Bounds on the spin states of a dimer of edge-sharing t₂g ions with four electrons

The cluster has six orbitals and four electrons, with model parameters in eV:
- ions A and B: orbitals xz, yz and xy at ε = 0, with xy raised by 0.3; U = 2.5, J = 0.5
Each atom has Σ εᵢnᵢ + U Σ nᵢ↑nᵢ↓, plus Kanamori's (U − 5J/2)nᵢnⱼ − 2J Sᵢ·Sⱼ + J(c†ᵢ↑c†ᵢ↓cⱼ↓cⱼ↑ + h.c.) for each pair of its orbitals. The hopping −t Σσ (c†ᵢσ cⱼσ + h.c.) has t = 0.8 for A(xy)–B(xy); t = −0.2 for A(xz)–B(yz) and A(yz)–B(xz).

E(S) is this finite model's lowest energy with total spin S, measured from 2 eV, the rounded minimum without hopping. Which spin is lowest, and how much of the Hilbert space does a proof need?

Bounds are rounded outwards (lower ones down, upper ones up, after a tiny safety margin that can shift even round values). Unless stated otherwise, differences and percentages come from the printed numbers, and those marked ≤ are rounded up.

Write n(s) for an atom with n electrons and spin s. The atomic multiplets used below are
- A and B: 1(1/2) at 0 and 0.3; 2(1) at 1 and 1.3; 2(0) at 2, 2.3 and 2.341; 3(3/2) at 3.3; 3(1/2) at 4.717, 4.8, 5.8 and 5.883

Sort the states of spin S into classes by the multiplet on each atom, merging classes that differ by a symmetry of the bond pattern. If a state's parts have lengths xₖ, then ⟨H⟩ ≥ Σ fₖxₖ² − 2Σ τₖₗxₖxₗ, where fₖ is class k's atomic energy and τₖₗ, for l < k, is the norm of the hopping between two classes. So this comparison matrix's lowest eigenvalue bounds E(S) from below. H also conserves the parity of the electron count in each of {A(xz), B(yz)}, {A(yz), B(xz)} and {A(xy), B(xy)}, so each parity sector can have its own matrix, and E(S) is at least the least of their bounds. Numerically a lowest state lies in (even, even, even) for S = 0, (odd, even, odd) for S = 1 and (even, odd, odd) for S = 2. There the matrix has 16 classes for S = 0, 11 classes for S = 1 and two classes for S = 2, of which the table lists the main ones.

class | A B | f | τ to earlier rows, S = 0 | τ to earlier rows, S = 1 | τ to earlier rows, S = 2 | x² at the bound, S = 2 | true weight
1 | 2(1) 2(1) | 0 | – | no such state | no such state | – | –
2 | 2(1) 2(1) | 0.3 | no such state | – | – | 0.724 | 0.724
3 | 2(1) 2(1) | 0.6 | – | no such state | no such state | – | –
4 | 2(1) 2(0) | 1 + 2.3 − 2 = 1.3 | no such state | – | no such state | – | –
5 | 2(1) 2(0) | 1.3 + 2 − 2 = 1.3 | no such state | – | no such state | – | –
6 | 3(3/2) 1(1/2) | 1.3 | no such state | 0.577 to 2, 0.653 to 4, 0.231 to 5 | 1.00 to 2 | 0.276 | 0.276
7 | 2(1) 2(0) | 1.641 | no such state | 0.119 to 6 | no such state | – | –
8 | 2(0) 2(0) | 2.341 | – | no such state | no such state | – | –
9 | 2(0) 2(0) | 2.6 | – | no such state | no such state | – | –
10 | 3(1/2) 1(1/2) | 2.717 | 0.426 to 1, 0.683 to 3, 0.350 to 8, 0.394 to 9 | no such state | no such state | – | –
11 | 3(1/2) 1(1/2) | 2.8 | no such state | 0.762 to 2, 0.651 to 4, 1.00 to 5, 0.112 to 7 | no such state | – | –
12 | 3(1/2) 1(1/2) | 3.1 | 0.346 to 3, 0.771 to 8, 0.200 to 9 | no such state | no such state | – | –
13 | 3(1/2) 1(1/2) | 3.883 | 0.241 to 1, 1.21 to 3, 0.168 to 8, 0.696 to 9 | no such state | no such state | – | –
14 | 3(1/2) 1(1/2) | 4.1 | 0.346 to 3, 0.200 to 9 | no such state | no such state | – | –

With their entries unrounded, the whole matrices' lowest eigenvalues are at least −0.2936, −0.4000 and −0.3181. Next, keep all states below a cut in f. Alone they give an upper bound. Keeping their coupling to the rest, whose own block is replaced by floors from its comparison matrix, gives a lower bound. For S = 2 the cuts keep 9, 15 and 15 of 15 states. The last row is a verified diagonalization, and the others took 0.4 s in all.

method | E(0) | E(1) | E(2)
classes by charge alone | ≥ −0.914 | ≥ −1.303 | ≥ −0.543
classes by multiplet | ≥ −0.298 | ≥ −0.400 | ≥ −0.319
classes by multiplet and parity | ≥ −0.294 | ≥ −0.400 | ≥ −0.319
cut at 1 eV | [−0.294, 0.001] | [−0.400, 0.001] | [−0.319, 0.001]
cut at 3 eV | [−0.110, −0.090] | [−0.171, −0.134] | [−0.319, −0.318]
cut at 6 eV | [−0.099, −0.097] | [−0.168, −0.161] | [−0.319, −0.318]
all states | [−0.0990, −0.0989] | [−0.1673, −0.1672] | [−0.3181, −0.3180]

For S = 2 the multiplet bound in the sector shown is tight to 10⁻⁶ eV before rounding. The ground state is a quintet, and the triplet is 150.7 to 150.9 meV higher. Given its upper bound, the rows down to the cut at 3 eV already exclude the other spins shown. Comparing the bounds by multiplet and parity with each other would wrongly favour S = 1. Successive intervals from S = 0 are in the ratio 1 : 2.21, where a Heisenberg coupling gives 1 : 2 and pure double exchange gives equal ones.

With every hopping scaled, the bound by multiplet and parity and a numerical eigenvector give these brackets.

factor | E(0) | E(1) | E(2) | width/|E(2)|
0.25 | [−0.00539, −0.00513] | [−0.00356, −0.00341] | [−0.00001, 0.00001] | –
0.5 | [−0.0259, −0.0206] | [−0.0165, −0.0136] | [−0.00001, 0.00001] | –
1.5 | [−1.085, −0.743] | [−1.155, −0.839] | [−0.78114, −0.78113] | ≤0.01%
2 | [−2.060, −1.544] | [−1.997, −1.713] | [−1.26156, −1.26155] | ≤0.01%